Contact forces on a line: energy bounds for AABBC with masses 1 : 3 : 6

Particles on a continuous line, at zero total momentum, have H = Σpᵢ²/2mᵢ − Σgᵢⱼ δ(xᵢ − xⱼ), with ħ = 1, masses m_A = 1, m_B = 3 and m_C = 6, and couplings g_AA = 0, g_AB = 4, g_AC = 2, g_BB = 0 and g_BC = 1. Like particles are bosons. Bound the bottom E of the spectrum of AABBC, and test its stability.

Bounds given as decimals are rounded outwards (lower ones down, upper ones up), and decimal values of ε down. Percentages come from the printed numbers.

Pairs. If the kinetic energy is shared out as Σaᵢⱼpᵢⱼ², with pᵢⱼ conjugate to xᵢ − xⱼ, each attractive pair contributes at least −g²/4a. With μ the reduced mass, the naive a = 1/(8μ) drops the pairs' overall motion, and Hall and Post's a = (mᵢ + mⱼ)/(2μΣm) does not. Their optimized version also mixes spectators' momenta into each pᵢⱼ (particles are numbered alphabetically). Percentages are gaps to the best upper bound, relative to its size.
The attractive pairs AB, AC and BC get a = (1/6, 7/48, 1/16) and E ≥ 4 × (−24) + 2 × (−48/7) + 2 × (−4) = −824/7 (149%), or a = (4/21, 7/24, 9/56) and E ≥ 4 × (−21) + 2 × (−24/7) + 2 × (−14/9) = −5920/63 (98%). With p₁₃ = (p₁ − p₃)/2 − (28/131)p₂ − (21/262)p₄ − (75/524)p₅, p₁₅ = (p₁ − p₅)/2 − (28/131)p₂ − (75/524)(p₃ + p₄) and p₃₅ = (p₃ − p₅)/2 − (3/34)p₄, the shares can be a = (0.3915, 0.1977, 0.08275), rounded down, and E ≥ −57.03 (20%).

Orderings. Cut space into the orderings of the particles, and split each contact's g into shares y and y′ for the two orderings that meet there. In one ordering, give the particles numbers u that step up by y from left to right. Completing the squares |∂ᵢΨ + 2mᵢuᵢΨ|², with Σmu shifted to 0, absorbs those shares and leaves the energy ε = −2[Σmu² − (Σmu)²/Σm], so E ≥ min ε. One choice is y = g/2. Another is Barta's, 2mᵢuᵢ = −∂ᵢ ln ψ for ψ = exp(−Σκᵢⱼ|xᵢ − xⱼ|) with κ = μg, and then ε is ψ's local energy. Mirror images are counted together.
Here κ = 0 (AA), 3 (AB), 12/7 (AC), 0 (BB) and 2 (BC).
ordering | ε for y = g/2 | 2mu from ψ | its ε
AABBC | −132/7 | −54/7, −54/7, 4, 4, 52/7 | −69.45
AABCB | −171/7 | −54/7, −54/7, 4, 24/7, 8 | −73.83
AACBB | −48/7 | −54/7, −54/7, −4/7, 8, 8 | −80.88
ABABC | −964/7 | −54/7, −2, −12/7, 4, 52/7 | −39.16
ABACB | −2281/28 | −54/7, −2, −12/7, 24/7, 8 | −43.54
ABBAC | −544/7 | −54/7, −2, −2, 30/7, 52/7 | −44.88
ABBCA | −409/28 | −54/7, −2, −2, 4, 54/7 | −62.18
ABCAB | −454/7 | −54/7, −2, 0, 12/7, 8 | −42.56
ABCBA | −28 | −54/7, −2, 0, 2, 54/7 | −60.85
ACABB | −460/7 | −54/7, −4, −30/7, 8, 8 | −61.61
ACBAB | −2761/28 | −54/7, −4, 2, 12/7, 8 | −43.90
BAABC | −636/7 | −8, −12/7, −12/7, 4, 52/7 | −20.88
BAACB | −1305/28 | −8, −12/7, −12/7, 24/7, 8 | −25.26
BABAC | −1504/7 | −8, −12/7, −2, 30/7, 52/7 | −26.59
BACAB | −112 | −8, −12/7, 0, 12/7, 8 | −24.28
BBAAC | −384/7 | −8, −8, 30/7, 30/7, 52/7 | −44.30
Halving is limited by BABAC, where u = (0, 2, 4, 6, 7) and E ≥ −2[382 − 62²/14] = −1504/7 (354%). Barta's choice is limited by AACBB, and gives E ≥ −80.88 (71%).

Best shares. Maximizing min ε, with y + y′ ≥ g at each contact, is a convex problem, whose solution is rounded here. The last column compares its multipliers with the orderings' probabilities in the best one-term trial state, each rounded so that they add up to 1.
ordering | y | ε | probability
AABBC | 0, 3.66, 0, 0.19 | −48.56 | 0.070 / 0.060
AABCB | 0, 3.5, −0.07, 0.81 | −48.49 | 0.079 / 0.058
AACBB | 0, 2.95, 1.07, 0 | −48.52 | 0.066 / 0.047
ABABC | 2.73, 0.34, 1.55, −0.01 | −48.70 | 0.066 / 0.076
ABACB | 2.6, 0.5, 0.99, 1.01 | −48.79 | 0.075 / 0.074
ABBAC | 3.06, 0, 2.45, −0.91 | −48.56 | 0.067 / 0.076
ABBCA | 3.24, 0, 0.64, 2.91 | −48.66 | 0.115 / 0.102
ABCAB | 2.78, 0.56, 1.01, 0.94 | −48.57 | 0.085 / 0.088
ABCBA | 3.06, 0.36, 0.36, 3.06 | −48.35 | 0.067 / 0.060
ACABB | 2.57, −0.95, 2.82, 0 | −48.51 | 0.061 / 0.051
ACBAB | 2.82, 0.44, 1.18, 0.76 | −48.78 | 0.073 / 0.074
BAABC | 1.27, 0, 1.94, −0.11 | −48.35 | 0.037 / 0.055
BAACB | 1.4, 0, 1.25, 1.11 | −48.54 | 0.042 / 0.054
BABAC | 0.94, 0.94, 2.06, −0.82 | −48.70 | 0.040 / 0.055
BACAB | 1.22, 0.75, 0.75, 1.22 | −48.83 | 0.025 / 0.032
BBAAC | 0, 3.06, 0, −0.57 | −48.50 | 0.032 / 0.038
So E ≥ −48.83, and with six decimals in y, E ≥ −48.59 (2.6%, 0.1 s).

Upper bounds. The state exp(−Σ c × gap between neighbours) is continuous if each rate c depends only on the two groups that the gap separates, and an ordering then has weight Π1/c, as does its mirror image.
Barta's ψ has c = 54/7 (A|ABBC), 8 (B|AABC), 52/7 (C|AABB), 108/7 (AA|BBC), 68/7 (AB|ABC), 82/7 (AC|ABB), 16 (BB|AAC) and 80/7 (BC|AAB), and the weighted mean of its unrounded ε gives E ≤ −45.06. Rates (7, 9.6, 9.4, 14, 11, 13, 16, 13) give −46.89, and a sum of six such terms gives −47.35 (8.5 s).

Result. The same method bounds the fragments, whose energies are the break-up thresholds. For the whole cluster, −48.59 ≤ E ≤ −47.35. The thresholds obey E(AABB) ≥ −31.30, E(ABBC) ≥ −23.82, E(AABC) ≥ −22.79 and E(ABC) + E(AB) ≥ −17.50, and the rest are no lower than the last, so AABBC is stable by at least 16.